Mean-field theory and entanglement in a compass model in a field on a square

Each site has a spin ½ with Pauli matrices X, Y, Z, and a string is a product of these. Is the lowest energy of a product of single-site states also a lower bound on the lowest eigenvalue E₀?
  H = −4X₁X₂ − 4Z₁Z₄ − 4Z₂Z₃ − 4X₃X₄ − Y₁ − Y₂ − Y₃ − Y₄

Bounds are rounded outwards (lower ones down, upper ones up). Percentages come from the rounded numbers as printed.

Such a product, with Bloch vectors (xᵢ, yᵢ, zᵢ), has the energy E = −4x₁x₂ − 4z₁z₄ − 4z₂z₃ − 4x₃x₄ − y₁ − y₂ − y₃ − y₄. Each vector has length at most 1, so with one Lagrange multiplier for each site,
  L = 4(x₁² + y₁² + z₁²) + 4(x₂² + y₂² + z₂²) + 4(x₃² + y₃² + z₃²) + 4(x₄² + y₄² + z₄²) ≤ 16,
and completing the squares gives
  2E + L + 1 = 4(x₁ − x₂)² + 4(x₃ − x₄)² + 4(z₁ − z₄)² + 4(z₂ − z₃)² + (1/4)(4y₁ − 1)² + (1/4)(4y₂ − 1)² + (1/4)(4y₃ − 1)² + (1/4)(4y₄ − 1)².
So every product of single-site states, and every mixture of them, has E ≥ −(16 + 1)/2 = −17/2 = −8.5.

Now allow entanglement, and start from the state with Y₁ = Y₂ = Y₃ = Y₄ = 1. With c = cos θ and s = sin θ, U = exp(iθG/2) has U†PU = cP + i·sPG if P anticommutes with G. Apply U in turn for
  G = X₁Z₄, c₁ = 3/5, s₁ = −4/5
  G = X₂Z₃, c₂ = 3/5, s₂ = −4/5
  G = Z₃X₄, c₃ = 15/17, s₃ = 8/17
  G = X₁Z₂, c₄ = 21/29, s₄ = 20/29
Only products of the fixed strings have nonzero means in the starting state, so ⟨X₁X₂⟩ = c₂s₄ = 12/29, ⟨Z₁Z₄⟩ = −s₁c₃c₄ − s₂s₃s₄ = 380/493, ⟨Z₂Z₃⟩ = −s₂ = 4/5, ⟨X₃X₄⟩ = c₂s₃ = 24/85, ⟨Y₁⟩ = c₁c₄ = 63/145, ⟨Y₂⟩ = c₂c₄ = 63/145, ⟨Y₃⟩ = c₂c₃ = 9/17, ⟨Y₄⟩ = c₁c₃ = 9/17. This gives ⟨H⟩ = −4·(12/29) − 4·(380/493) − 4·(4/5) − 4·(24/85) − 63/145 − 63/145 − 9/17 − 9/17 ≤ −10.9955. That is 29% deeper than the bound on products. So mean-field theory gives no lower bound, and every ground state is entangled.

On any set of mutually anticommuting strings P, Σ⟨P⟩² ≤ 1, because the operator Σ⟨P⟩P has the mean Σ⟨P⟩² and squares to that same number. These inequalities can be added with weights. The weighted sets
  1 × {X₁X₂, Z₂Z₃, Y₂}
  1 × {Z₂Z₃, X₃X₄, Y₃}
  1 × {X₁X₂, Z₁Z₄, Y₁}
  1 × {Z₁Z₄, X₃X₄, Y₄}
add up to 2⟨X₁X₂⟩² + 2⟨Z₁Z₄⟩² + 2⟨Z₂Z₃⟩² + 2⟨X₃X₄⟩² + ⟨Y₁⟩² + ⟨Y₂⟩² + ⟨Y₃⟩² + ⟨Y₄⟩² ≤ 4. By Cauchy–Schwarz, with each squared coupling divided by its coefficient in that sum,
  ⟨H⟩² ≤ 4·(16/2 + 16/2 + 16/2 + 16/2 + 1 + 1 + 1 + 1) = 144,
so all states have ⟨H⟩ ≥ −12.

Hence −12 ≤ E₀ ≤ −10.9955, a gap of 9.1% of the trial energy's depth below the spectrum's mean (at 0). Numerically (uncertified) E₀ ≈ −12.0000, so the upper bound has all of the slack.